Lehmann's and Ritz's bounds from two functions for a quartic single well

A particle on the line has H = −d²/dx² + V with V = x⁴ − x³/5 − 4x (ħ²/2m = 1). E₀ < E₁ < … are its levels. Enclose E₀ and E₁ with 2 × 2 matrices.

Bounds, including those on roots, are rounded outwards (lower ones down, upper ones up). Percentage gaps come from the rounded numbers as printed.

The harmonic potential V₀ = 49x²/16 − 49x/12 has levels eₙ = (7/4)(2n + 1) − 49/36. Since
  V − V₀ + 11/4 = x⁴ − x³/5 − 49x²/16 + x/12 + 11/4 = (x² − x/10 − 8/5)² + (51/400)(x − 142/153)² + 184/2295 ≥ 0
min–max gives E₂ ≥ 133/18 − 11/4 = 167/36 > 23/5.

Put K = H − 23/5, and take χ₁ = φ = e^(−(x − 1/2)²) and χ₂ = xφ. Then Kχ₁ = (x⁴ − x³/5 − 4x² − 18/5)φ and Kχ₂ = (x⁵ − x⁴/5 − 4x³ + 2x/5 − 2)φ. Averaging over the normalized φ², x is Gaussian with mean 1/2 and variance 1/4, so ⟨x⟩ = 1/2, ⟨x²⟩ = 1/2, ⟨x³⟩ = 1/2, ⟨x⁴⟩ = 5/8, ⟨x⁵⟩ = 13/16, ⟨x⁶⟩ = 19/16, ⟨x⁷⟩ = 29/16, ⟨x⁸⟩ = 191/64, ⟨x⁹⟩ = 655/128 and ⟨x¹⁰⟩ = 1187/128. Then
  A₁₁ = (χ₁, Kχ₁) = ⟨x⁴ − x³/5 − 4x² − 18/5⟩ = 5/8 − 1/10 − 2 − 18/5 = −203/40
  A₁₂ = (χ₁, Kχ₂) = ⟨x⁵ − x⁴/5 − 4x³ + 2x/5 − 2⟩ = 13/16 − 1/8 − 2 + 1/5 − 2 = −249/80
  A₂₂ = (χ₂, Kχ₂) = ⟨x⁶ − x⁵/5 − 4x⁴ + 2x²/5 − 2x⟩ = 19/16 − 13/80 − 5/2 + 1/5 − 1 = −91/40
  B₁₁ = (Kχ₁, Kχ₁) = ⟨x⁸ − 2x⁷/5 − 199x⁶/25 + 8x⁵/5 + 44x⁴/5 + 36x³/25 + 144x²/5 + 324/25⟩ = 191/64 − 29/40 − 3781/400 + 13/10 + 11/2 + 18/25 + 72/5 + 324/25 = 44299/1600
  B₁₂ = (Kχ₁, Kχ₂) = ⟨x⁹ − 2x⁸/5 − 199x⁷/25 + 8x⁶/5 + 64x⁵/5 − 34x⁴/25 + 66x³/5 + 8x² − 36x/25 + 36/5⟩ = 655/128 − 191/160 − 5771/400 + 19/10 + 52/5 − 17/20 + 33/5 + 4 − 18/25 + 36/5 = 57683/3200
  B₂₂ = (Kχ₂, Kχ₂) = ⟨x¹⁰ − 2x⁹/5 − 199x⁸/25 + 8x⁷/5 + 84x⁶/5 − 104x⁵/25 − 12x⁴/5 + 16x³ + 4x²/25 − 8x/5 + 4⟩ = 1187/128 − 131/64 − 38009/1600 + 29/10 + 399/20 − 169/50 − 3/2 + 8 + 2/25 − 4/5 + 4 = 40707/3200
and the overlaps are S = [[1, 1/2], [1/2, 1/2]]. A is negative definite, with determinant 11891/6400.

Write E = 23/5 − s. Ritz's det(A + sS) = 0 is 1600s² − 10880s + 11891 = 0, with roots of at least 5.431 and 1.368. Lehmann's det(B + sA) = 0 is 19025600s² − 157029760s + 279230297 = 0, with roots of at most 5.662 and 2.593. The latter is Ritz's method for 1/K on the vectors Kχ, and gives lower bounds on E₀ and E₁, since K has no third negative level.

So −1.062 ≤ E₀ ≤ −0.831 and 2.007 ≤ E₁ ≤ 3.232, gaps of 5.8% and 31% of the numerical spacing. The uncertified numerical values are −0.9270 and 3.0422.